Conserved strings in an Ising–XXZ model on an open chain of five sites

Each site has a spin ½ with Pauli matrices X, Y, Z, and a string is a product of these. Find the lowest eigenvalue E₀, and the next, of
  (a) H = 2Z₁Z₂ + Z₂Z₃ + Z₃Z₄ + 2Z₄Z₅ + 3X₁X₂ + 3Y₁Y₂ + 3X₄X₅ + 3Y₄Y₅
  (b) H = 4Z₁Z₂ + 4Z₂Z₃ + 4Z₃Z₄ + 4Z₄Z₅ + X₁X₂ + Y₁Y₂ + X₄X₅ + Y₄Y₅
  (c) H = 4Z₁Z₂ + 4Z₂Z₃ + 4Z₃Z₄ + 4Z₄Z₅ + 3X₁X₂ + 3Y₁Y₂ + 3X₄X₅ + 3Y₄Y₅
  (d) H = −3Z₁Z₂ − 3Z₂Z₃ − 3Z₃Z₄ − 3Z₄Z₅ + 2X₁X₂ + 2Y₁Y₂ + 2X₄X₅ + 2Y₄Y₅

Lower bounds are rounded down. Percentages come from the rounded numbers as printed.

(a) A sum Σ aP of mutually anticommuting strings squares to Σ a², so it is at least −√(Σ a²). Splitting the terms into such groups,
  3Y₁Y₂ + Z₂Z₃ ≥ −√(9 + 1) = −√10
  Z₃Z₄ + 3X₄X₅ ≥ −√(1 + 9) = −√10
  3X₁X₂ + 2Z₁Z₂ + 2Z₄Z₅ + 3Y₄Y₅ ≥ −10 (term by term)
and E₀ ≥ −10 − 2√10 ≥ −16.3246.

The independent strings q₁ = Z₁Z₂ and q₂ = Z₄Z₅ commute with each other and with every term, so each can be set to ±1. Since Y₁Y₂ = −q₁·X₁X₂, Y₄Y₅ = −q₂·X₄X₅, Z₁Z₂ = q₁, Z₄Z₅ = q₂,
  H = 2q₁ + 2q₂ + Z₂Z₃ + (3 − 3q₁)X₁X₂ + Z₃Z₄ + (3 − 3q₂)X₄X₅.
Here Z₂Z₃ and X₁X₂ anticommute, and Z₃Z₄ and X₄X₅ anticommute, while the two groups commute. In a sector both groups and their product are traceless, so each gives a square root with either sign.

Each row is a sector. Its lowest level is the constant, if any, minus the length of each vector of coefficients.
q₁ q₂ | constant | coefficients of Z₂Z₃, X₁X₂ | coefficients of Z₃Z₄, X₄X₅ | lowest level
+ + | 4 | (1, 0) | (1, 0) | 2
+ − | 0 | (1, 0) | (1, 6) | −1 − √37 ≈ −7.083
− + | 0 | (1, 6) | (1, 0) | −1 − √37 ≈ −7.083
− − | −4 | (1, 6) | (1, 6) | −4 − 2√37 ≈ −16.166

Each choice of the q's and of the roots' signs holds two states. So E₀ = −4 − 2√37 ≈ −16.1655, with two states. The next level is −1 − √37, and the gap is 3 + √37 ≈ 9.0828. The first bound was 0.98% too low.

(b) Grouping the terms,
  Y₁Y₂ + 4Z₂Z₃ ≥ −√(1 + 16) = −√17
  4Z₃Z₄ + X₄X₅ ≥ −√(16 + 1) = −√17
  X₁X₂ + 4Z₁Z₂ + 4Z₄Z₅ + Y₄Y₅ ≥ −10 (term by term)
and E₀ ≥ −10 − 2√17 ≥ −18.2463.

As before,
  H = 4q₁ + 4q₂ + 4Z₂Z₃ + (1 − q₁)X₁X₂ + 4Z₃Z₄ + (1 − q₂)X₄X₅.

q₁ q₂ | constant | coefficients of Z₂Z₃, X₁X₂ | coefficients of Z₃Z₄, X₄X₅ | lowest level
+ + | 8 | (4, 0) | (4, 0) | 0
+ − | 0 | (4, 0) | (4, 2) | −4 − 2√5 ≈ −8.472
− + | 0 | (4, 2) | (4, 0) | −4 − 2√5 ≈ −8.472
− − | −8 | (4, 2) | (4, 2) | −8 − 4√5 ≈ −16.944

Each choice of the q's and of the roots' signs holds two states. So E₀ = −8 − 4√5 ≈ −16.9443, with two states. The next level is −4 − 2√5, and the gap is 4 + 2√5 ≈ 8.4721. The first bound was 7.7% too low.

(c) Grouping the terms,
  3Y₁Y₂ + 4Z₂Z₃ ≥ −√(9 + 16) = −5
  4Z₃Z₄ + 3X₄X₅ ≥ −√(16 + 9) = −5
  3X₁X₂ + 4Z₁Z₂ + 4Z₄Z₅ + 3Y₄Y₅ ≥ −14 (term by term)
and E₀ ≥ −24.

As before,
  H = 4q₁ + 4q₂ + 4Z₂Z₃ + (3 − 3q₁)X₁X₂ + 4Z₃Z₄ + (3 − 3q₂)X₄X₅.

q₁ q₂ | constant | coefficients of Z₂Z₃, X₁X₂ | coefficients of Z₃Z₄, X₄X₅ | lowest level
+ + | 8 | (4, 0) | (4, 0) | 0
+ − | 0 | (4, 0) | (4, 6) | −4 − 2√13 ≈ −11.211
− + | 0 | (4, 6) | (4, 0) | −4 − 2√13 ≈ −11.211
− − | −8 | (4, 6) | (4, 6) | −8 − 4√13 ≈ −22.422

Each choice of the q's and of the roots' signs holds two states. So E₀ = −8 − 4√13 ≈ −22.4222, with two states. The next level is −4 − 2√13, and the gap is 4 + 2√13 ≈ 11.2111. The first bound was 7.0% too low.

(d) Grouping the terms,
  2Y₁Y₂ − 3Z₂Z₃ ≥ −√(4 + 9) = −√13
  −3Z₃Z₄ + 2X₄X₅ ≥ −√(9 + 4) = −√13
  2X₁X₂ − 3Z₁Z₂ − 3Z₄Z₅ + 2Y₄Y₅ ≥ −10 (term by term)
and E₀ ≥ −10 − 2√13 ≥ −17.2112.

As before,
  H = −3q₁ − 3q₂ − 3Z₂Z₃ + (2 − 2q₁)X₁X₂ − 3Z₃Z₄ + (2 − 2q₂)X₄X₅.

q₁ q₂ | constant | coefficients of Z₂Z₃, X₁X₂ | coefficients of Z₃Z₄, X₄X₅ | lowest level
+ + | −6 | (−3, 0) | (−3, 0) | −12
+ − | 0 | (−3, 0) | (−3, 4) | −8
− + | 0 | (−3, 4) | (−3, 0) | −8
− − | 6 | (−3, 4) | (−3, 4) | −4

Each choice of the q's and of the roots' signs holds two states. So E₀ = −12, with two states. The next level is −8, and the gap is 4. The first bound was 43% too low.